A sum of squares for three coupled anharmonic coordinates

(a) A particle in three dimensions has H = −∇² + V with V = 4x⁴ + x²y²/2 + x²z²/2 + 4y⁴ − 2x² + 4y² − 4yz + 2z² (ħ²/2m = 1). E₀ is its lowest energy. Enclose E₀ between a sum of squares and a Gaussian.
(b) As in (a), with V = 4x⁴ + 2x²y² + x²z²/2 + 4y⁴ − 2x² + 4y² − 4yz + 2z².
(c) As in (a), with V = 4x⁴ + 4x²y² + x²z²/2 + 4y⁴ − 2x² + 4y² − 4yz + 2z².

Bounds are rounded outwards (lower ones down, upper ones up). Gaps and percentages come from the rounded numbers as printed.

(a) For any real vector field W, H = ΣAᵢ†Aᵢ + U with Aᵢ = ∂ᵢ + Wᵢ and U = V + div W − |W|². So E₀ ≥ min U.

W = (x, y, z) has div W = 3 and |W|² = x² + y² + z², so
  U = 4x⁴ + x²y²/2 + x²z²/2 + 4y⁴ − 3x² + 3y² − 4yz + z² + 3
    = 4(x² + y²/16 − 3/8)² + (255/64)(y² − 26/255)² + x²z²/2 + 4(y − z/2)² + 611/255
and E₀ ≥ 611/255 > 2.39.

W = (x, 2y, z) has div W = 4 and |W|² = x² + 4y² + z², so
  U = 4x⁴ + x²y²/2 + x²z²/2 + 4y⁴ − 3x² − 4yz + z² + 4
    = 4(x² + y²/16 − 3/8)² + (255/64)(y² − 122/255)² + x²z²/2 + 4(y − z/2)² + 644/255
and E₀ ≥ 644/255 > 2.52.

W = (5x/4, 19y/8 − z/2, 5z/4 − y/2) has div W = 39/8 and |W|² = 25x²/16 + 377y²/64 − 29yz/8 + 29z²/16, so
  U = 4x⁴ + x²y²/2 + x²z²/2 + 4y⁴ − 57x²/16 − 121y²/64 − 3yz/8 + 3z²/16 + 39/8
    = 4(x² + y²/16 − 57/128)² + (255/64)(y² − 37/136)² + x²z²/2 + (1/2)(y − 3z/8)² + 15z²/128 + 32961/8704
and E₀ ≥ 32961/8704 > 3.78.

Upper bound. Let ψ² be Gaussian with covariance C = [[α, 0, 0], [0, β, κ], [0, κ, δ]] and mean 0, so that its kinetic energy is tr C⁻¹/4. Here ⟨V⟩ = 12α² + αβ/2 + αδ/2 + 12β² − 2α + 4β − 4κ + 2δ. With α = 1/4, β = 1/6, δ = 1/3 and κ = 1/20, E₀ ≤ (1 + 300/191 + 150/191) + (3/4 + 1/48 + 1/24 + 1/3 − 1/2 + 2/3 − 1/5 + 2/3) < 5.14.

So 3.78 ≤ E₀ ≤ 5.14, a gap of 26% of the zero-point energy (5.29). Numerically (uncertified) E₀ ≈ 5.035. On the same scale the lower bounds 2.39, 2.52 and 3.78 miss it by 50%, 48% and 24%, and the upper by 2.0%.

(b) W = (x, y, z) has div W = 3 and |W|² = x² + y² + z², so
  U = 4x⁴ + 2x²y² + x²z²/2 + 4y⁴ − 3x² + 3y² − 4yz + z² + 3
    = 4(x² + y²/4 − 3/8)² + (15/4)(y² − 1/30)² + x²z²/2 + 4(y − z/2)² + 73/30
and E₀ ≥ 73/30 > 2.43.

W = (x, 2y, z) has div W = 4 and |W|² = x² + 4y² + z², so
  U = 4x⁴ + 2x²y² + x²z²/2 + 4y⁴ − 3x² − 4yz + z² + 4
    = 4(x² + y²/4 − 3/8)² + (15/4)(y² − 13/30)² + x²z²/2 + 4(y − z/2)² + 41/15
and E₀ ≥ 41/15 > 2.73.

W = (7x/5, 5y/2 − z/2, 13z/10 − y/2) has div W = 26/5 and |W|² = 49x²/25 + 13y²/2 − 19yz/5 + 97z²/50, so
  U = 4x⁴ + 2x²y² + x²z²/2 + 4y⁴ − 99x²/25 − 5y²/2 − yz/5 + 3z²/50 + 26/5
    = 4(x² + y²/4 − 99/200)² + (15/4)(y² − 67/250)² + x²z²/2 + (1/2)(y − z/5)² + z²/25 + 24691/6250
and E₀ ≥ 24691/6250 > 3.95.

Upper bound. Here ⟨V⟩ = 12α² + 2αβ + αδ/2 + 12β² − 2α + 4β − 4κ + 2δ. With α = 1/4, β = 1/6, δ = 1/3 and κ = 1/20, E₀ ≤ (1 + 300/191 + 150/191) + (3/4 + 1/12 + 1/24 + 1/3 − 1/2 + 2/3 − 1/5 + 2/3) < 5.20.

So 3.95 ≤ E₀ ≤ 5.20, a gap of 23% of the zero-point energy (5.36). Numerically (uncertified) E₀ ≈ 5.106. On the same scale the lower bounds 2.43, 2.73 and 3.95 miss it by 50%, 44% and 22%, and the upper by 1.8%.

(c) W = (9x/8, 9y/8, 9z/8) has div W = 27/8 and |W|² = 81x²/64 + 81y²/64 + 81z²/64, so
  U = 4x⁴ + 4x²y² + x²z²/2 + 4y⁴ − 209x²/64 + 175y²/64 − 4yz + 47z²/64 + 27/8
    = 4(x² + 3y²/8 − 209/512)² + (55/16)(y² − 19/64)² + x²y² + x²z²/2 + 6(y − z/3)² + 13z²/192 + 9853/4096
and E₀ ≥ 9853/4096 > 2.405.

W = (3x/2, 2y, z) has div W = 9/2 and |W|² = 9x²/4 + 4y² + z², so
  U = 4x⁴ + 4x²y² + x²z²/2 + 4y⁴ − 17x²/4 − 4yz + z² + 9/2
    = 4(x² + y²/2 − 17/32)² + 3(y² − 5/16)² + x²z²/2 + 4(y − z/2)² + 197/64
and E₀ ≥ 197/64 > 3.078.

W = (3x/2, 13y/5 − z/2, 13z/10 − y/2) has div W = 27/5 and |W|² = 9x²/4 + 701y²/100 − 39yz/10 + 97z²/50, so
  U = 4x⁴ + 4x²y² + x²z²/2 + 4y⁴ − 17x²/4 − 301y²/100 − yz/10 + 3z²/50 + 27/5
    = 4(x² + 7y²/16 − 17/32)² + (207/64)(y² − 29/150)² + x²y²/2 + x²z²/2 + (1/10)(y − z/2)² + 7z²/200 + 20751/5000
and E₀ ≥ 20751/5000 > 4.150.

Upper bound. Here ⟨V⟩ = 12α² + 4αβ + αδ/2 + 12β² − 2α + 4β − 4κ + 2δ. With α = 1/4, β = 1/6, δ = 1/3 and κ = 1/20, E₀ ≤ (1 + 300/191 + 150/191) + (3/4 + 1/6 + 1/24 + 1/3 − 1/2 + 2/3 − 1/5 + 2/3) = 40347/7640 < 5.282.

So 4.150 ≤ E₀ ≤ 5.282, a gap of 21% of the zero-point energy (5.44). Numerically (uncertified) E₀ ≈ 5.1943. On the same scale the lower bounds 2.405, 3.078 and 4.150 miss it by 51%, 39% and 19%, and the upper by 1.6%.